Certified correlations of the spin-(½, 5/2) Heisenberg chain

Each cell n ∈ ℤ has spins aₙ and bₙ of lengths ½ and 5/2 (ħ = 1), and

H = Σₙ [aₙ·bₙ + bₙ·aₙ₊₁].

Bound the mean of O = bₙ·bₙ₊₁, averaged over n, in every ground state, and then other correlations.

Bounds are rounded outwards (lower ones down, upper ones up). Widths come from the printed bounds.

The spectrum of O runs from −8.75 to 6.25. A matrix-product state of bond dimension χ = 16 has energy at most U = −2.97876 per cell. A ground state of H is a trial state for H + tΣₙO, so if that operator's energy is at least L(t), then t⟨O⟩ ≥ L(t) − U.

For t = 0.25, that operator is the sum of the translates of

K = a₂·b₂ + b₁·a₂ + 0.25 b₁·b₂.

For total spin ½, with b₁ + a₂ of length 2 or 3, the matrix is [[−21/8, √35/16], [√35/16, −5/2]]. The lowest sectors of K begin at −2.9375 for total spin ½, −2.9375 for 3/2 and −2.6875 for 5/2. So ⟨O⟩ ≥ (−2.9375 + 2.97876)/0.25 ≥ 0.165.

For t = −0.5, take

K = 0.55 a₂·b₂ + 0.45 a₃·b₃ + 0.45 b₁·a₂ + 0.55 b₂·a₃ − 0.25 b₁·b₂ − 0.25 b₂·b₃.

The lowest sectors of K begin at −4.544 for total spin 9/2, −5.313 for 11/2 and −6.0761 for 13/2. So ⟨O⟩ ≤ (−6.077 + 2.97876)/(−0.5) ≤ 6.197.

Averaged over translations, any state's density matrix on the consecutive sites a₁, b₁, a₂, b₂, a₃, b₃, a₄ (written a₁…a₄) has equal marginals on its first and last five spins. Minimizing the energy over all such matrices, at round values of t picked with hindsight from the optimization below, gives:

t | L(t) | ⟨O⟩
−0.1 | −3.5876 | ≤ 6.089
−0.05 | −3.2830 | ≤ 6.085
−0.02 | −3.10063 | ≤ 6.094
0.02 | −2.85804 | ≥ 6.036
0.05 | −2.6765 | ≥ 6.045
0.1 | −2.3748 | ≥ 6.039

With t optimized for each side, and shown rounded, the interval closes as follows. Each row rests on separate certificates, which are not printed. At infinite t, H drops out, which leaves a bound on O alone, such as an end of its spectrum. Widths are fractions of the operator's spectral range.

best cluster tried of each length, by L(0) | L(0) | best t (lower, upper) | ⟨O⟩ | width | time
b₁a₂b₂ | −3.00001 | 0.10, −∞ | 6.037 to 6.25 (valid, but perhaps not optimal) | 1.4% | 0.5 s
a₁…b₂ | −3.00001 | 0.10, −∞ | 6.037 to 6.25 | 1.4% | 0.1 s
b₁…b₃ | −2.990 | 0.1005, −0.54 | 6.039 to 6.195 | 1.0% | 0.3 s
a₁…b₃ | −2.9806 | 0.086, −0.109 | 6.040 to 6.117 | 0.51% | 0.6 s
a₁…a₄ | −2.97926 | 0.050, −0.0524 | 6.045 to 6.084 | 0.26% | 1 s

Without any U, a₁…a₄ allows −7.501 to 6.25; with U = −2.49999 (χ = 1), 1.425 to 6.25; with U = −2.9776 (χ = 2), 6.028 to 6.100.

The same method bounds other means. The last two columns, from the density matrix that gives L(0) and from the trial state, are uncertified.

operator | spectral range | proved on a₁…a₄ | width | at L(0) | trial state
aₙ·bₙ | 3 | −1.506 to −1.473 | 1.1% | −1.490 | −1.489
aₙ·aₙ₊₁ | 1 | 0.2106 to 0.2179 | 0.73% | 0.2143 | 0.2128
bₙ·bₙ₊₁ | 15 | 6.045 to 6.084 | 0.26% | 6.065 | 6.056
aₙ·bₙ₊₁ | 3 | −1.072 to −1.016 | 1.9% | −1.044 | −1.030
aₙ·aₙ₊₂ | 1 | 0.167 to 0.197 | 3.0% | 0.183 | 0.174
bₙ·bₙ₊₂ | 15 | 5.821 to 6.009 | 1.3% | 5.929 | 5.842
aₙ·bₙ₊₂ | 3 | −1.214 to −0.952 | 8.7% | −1.088 | −0.995

These averages over n have consequences. The spins aₙ and bₙ are entangled for at least some n, as −1.473 < −1.25, the limit for separable states.